Sturmian bounds for LiHe₂H₆¹²⁺ as a piece of the square lattice

Nuclei 1–9, of charges 2, 1, 1, 3, 1, 1, 2, 1, 1, are fixed in the xy plane at (0,1), (1,0), (1,1), (1,2), (2,0), (2,2), (2,3), (3,1) and (3,2), in units of 0.6. An electron in ℝ³, at distances r₁, …, r₉ from them, has H = −½Δ − 2/r₁ − 1/r₂ − 1/r₃ − 3/r₄ − 1/r₅ − 1/r₆ − 2/r₇ − 1/r₈ − 1/r₉ in atomic units. We enclose its ground energy E.

Bounds are rounded outwards (lower ones down, upper ones up), and the ratios Mv/v up for E's lower bound and down for its upper one. Gaps and percentages of −E come from the printed bounds.

The point group C₂v makes the sites within {1,7}, {2,9}, {3,6} and {5,8} equivalent. The table gives the distances Rᵢⱼ, the potential of the other charges Zⱼ, and ⟨H⟩ (rounded up) in each nucleus's own 1s orbital. Distances, overlaps and matrices are shown rounded, but used unrounded.
site | to 1,7 | to 2,9 | to 3,6 | to 4 | to 5,8 | Σ Zⱼ/Rᵢⱼ | 1s energy
1 | 1.70 | 0.849, 1.90 | 0.6, 1.34 | 0.849 | 1.34, 1.8 | 10.1 | −11.3
2 | 0.849, 1.90 | 1.70 | 0.6, 1.34 | 1.2 | 0.6, 1.34 | 11.3 | −8.56
3 | 0.6, 1.34 | 0.6, 1.34 | 0.849 | 0.6 | 0.849, 1.2 | 15.4 | −9.78
4 | 0.849 (×2) | 1.2 (×2) | 0.6 (×2) | – | 1.34 (×2) | 11.2 | −15.3
5 | 1.34, 1.8 | 0.6, 1.34 | 0.849, 1.2 | 1.34 | 0.849 | 10.4 | −8.37
Site 4 gives E ≤ −15.3, and merging all 13 units of charge gives E ≥ −84.5.

In the inner product of −½Δ + k²/2, k/rᵢ = Σₙ Pᵢₙ/n, where Pᵢₙ projects on the n² Sturmians of shell n about site i (hydrogen orbitals, all with exponent k). So H ≥ −k²/2 exactly when K = Σ ZᵢPᵢₙ/n is at most k (Birman–Schwinger). Past shell N, replacing 1/n by 1/(N+1) raises K and gives a lower bound on E, while replacing it by 0 gives an upper bound. As Σₙ Pᵢₙ = 1, either leaves a finite matrix.

For N = 1, K ≤ 6.5 + ½Σ ZᵢPᵢ₁, and that sum's nonzero eigenvalues are those of Mᵢⱼ = S(Rᵢⱼ)Zⱼ, with the overlap S(R) = (1+kR)e^(−kR). For a positive v, the top one lies between the least and greatest (Mv)ᵢ/vᵢ (Collatz–Wielandt). At k = 8.1, S(0.6) = 0.045, S(0.849) = 0.0082, S(1.2) = 0.00064 and the rest are under 0.0005. Here are M, with its columns summed over equivalent sites, and a v:
M | 1,7 | 2,9 | 3,6 | 4 | 5,8 | v | Mv/v
1 | 2.000 | 0.008 | 0.046 | 0.024 | <0.001 | 1 | 2.079
2 | 0.016 | 1.000 | 0.046 | 0.002 | 0.046 | 1 | 1.110
3 | 0.091 | 0.046 | 1.008 | 0.136 | 0.009 | 1 | 1.291
4 | 0.033 | 0.001 | 0.091 | 3 | <0.001 | 1 | 3.126
5 | <0.001 | 0.046 | 0.009 | 0.001 | 1.008 | 1 | 1.064
So K ≤ 6.5 + 3.126/2 ≤ 8.1, and E ≥ −32.805.
For the upper bound, K ≥ Σ ZᵢPᵢ₁. At k = 3.7, S(0.6) = 0.350, S(0.849) = 0.179, S(1.2) = 0.064, S(1.34) = 0.042, S(1.70) = 0.014, S(1.8) = 0.0098 and S(1.90) = 0.0072. Here are M, with its columns summed over equivalent sites, and a v:
M | 1,7 | 2,9 | 3,6 | 4 | 5,8 | v | Mv/v
1 | 2.027 | 0.186 | 0.391 | 0.538 | 0.051 | 3 | 3.883
2 | 0.373 | 1.014 | 0.391 | 0.193 | 0.391 | 1 | 5.436
3 | 0.783 | 0.391 | 1.179 | 1.049 | 0.243 | 4 | 3.761
4 | 0.717 | 0.128 | 0.699 | 3 | 0.083 | 7 | 3.737
5 | 0.103 | 0.391 | 0.243 | 0.125 | 1.179 | 1 | 3.727
So K reaches 3.727 ≥ 3.7, and E ≤ −6.845.

More shells, with k tuned, give these bounds in interval arithmetic. Only functions invariant under C₂v are needed, as the ground state is positive.
N | functions | tail 13/(N+1) | lower | upper | gap/(−E) | time
1 | 5 | 13/2 | −32.1 | −7.0 | 158% | 20 ms
2 | 19 | 13/3 | −20.7 | −10.1 | 67% | 10 ms
3 | 47 | 13/4 | −17.4 | −12.8 | 29% | 20 ms
4 | 93 | 13/5 | −16.5 | −14.5 | 13% | 20 ms
6 | 258 | 13/7 | −16.08 | −15.70 | 2.4% | 50 ms
8 | 550 | 13/9 | −16.01 | −15.85 | 1.0% | 0.2 s
12 | 1659 | 1 | −15.965 | −15.915 | 0.31% | 3.4 s
From N = 8 to 12 the gap falls like N^−2.9. The upper bound passes site 4's −15.3 by N = 6. An uncertified Ritz calculation in 450 Gaussians gives −15.946.

A cut only misprices the weight beyond it. Here, uncertified, are the N = 12 trial state's weights ⟨Pᵢₙ⟩ in percent, the Gaussians' ⟨1/rᵢ⟩ = −∂E/∂Zᵢ, and the same derivative of the N = 2 lower bound.
site | n=1 | 2 | 3 | 4 | 5 | 6 | 7 | n>7 | ⟨1/rᵢ⟩ | at N=2
1 | 4.3 | 15.4 | 31.3 | 29.1 | 11.8 | 3.6 | 1.5 | 3.0 | 1.22 | 2.05
2 | 0.9 | 5.9 | 18.7 | 30.0 | 24.2 | 9.8 | 3.8 | 6.7 | 0.926 | 1.97
3 | 16.9 | 37.0 | 31.7 | 9.4 | 2.1 | 0.9 | 0.5 | 1.5 | 1.80 | 2.26
4 | 62.4 | 28.6 | 7.5 | 1.2 | 0.2 | <0.1 | <0.1 | 0.1 | 2.96 | 5.78
5 | 0.3 | 2.9 | 12.6 | 27.8 | 29.6 | 13.5 | 4.5 | 8.8 | 0.828 | 1.97
So ⟨−½Δ⟩ ≈ −15.95 + 4×1.22 + 2×0.926 + 2×1.80 + 3×2.96 + 2×0.828 ≈ 4.9. Cutting only some sites from 8 shells to 2 drops the lower bound from −16.01 to −17.06 for {1,7} (6.6% of −E), −16.98 for {5,8} (6.1%), −16.83 for {2,9} (5.2%), −16.17 for {3,6} (1.0%) and −16.03 for {4} (0.13%).

Multiplying every length by t, at N = 8, with the nuclear repulsion U ≥ 74.26/t:
t | E | gap/(−E) | E + U at least
0.25 | [−39.236, −39.205] | 0.079% | 257
0.5 | [−25.639, −25.588] | 0.20% | 122
0.75 | [−19.495, −19.406] | 0.46% | 79.5
1 | [−16.01, −15.85] | 1.0% | 58.2
1.25 | [−13.79, −13.54] | 1.8% | 45.6
1.5 | [−12.29, −11.91] | 3.2% | 37.2
2 | [−10.49, −9.74] | 7.7% | 26.6
E rises with t (Lieb–Simon), so each row's lower bound holds out to the next, starting from −84.5 at t = 0. That keeps E + U above Li²⁺'s −4.5 for all t ≤ 2.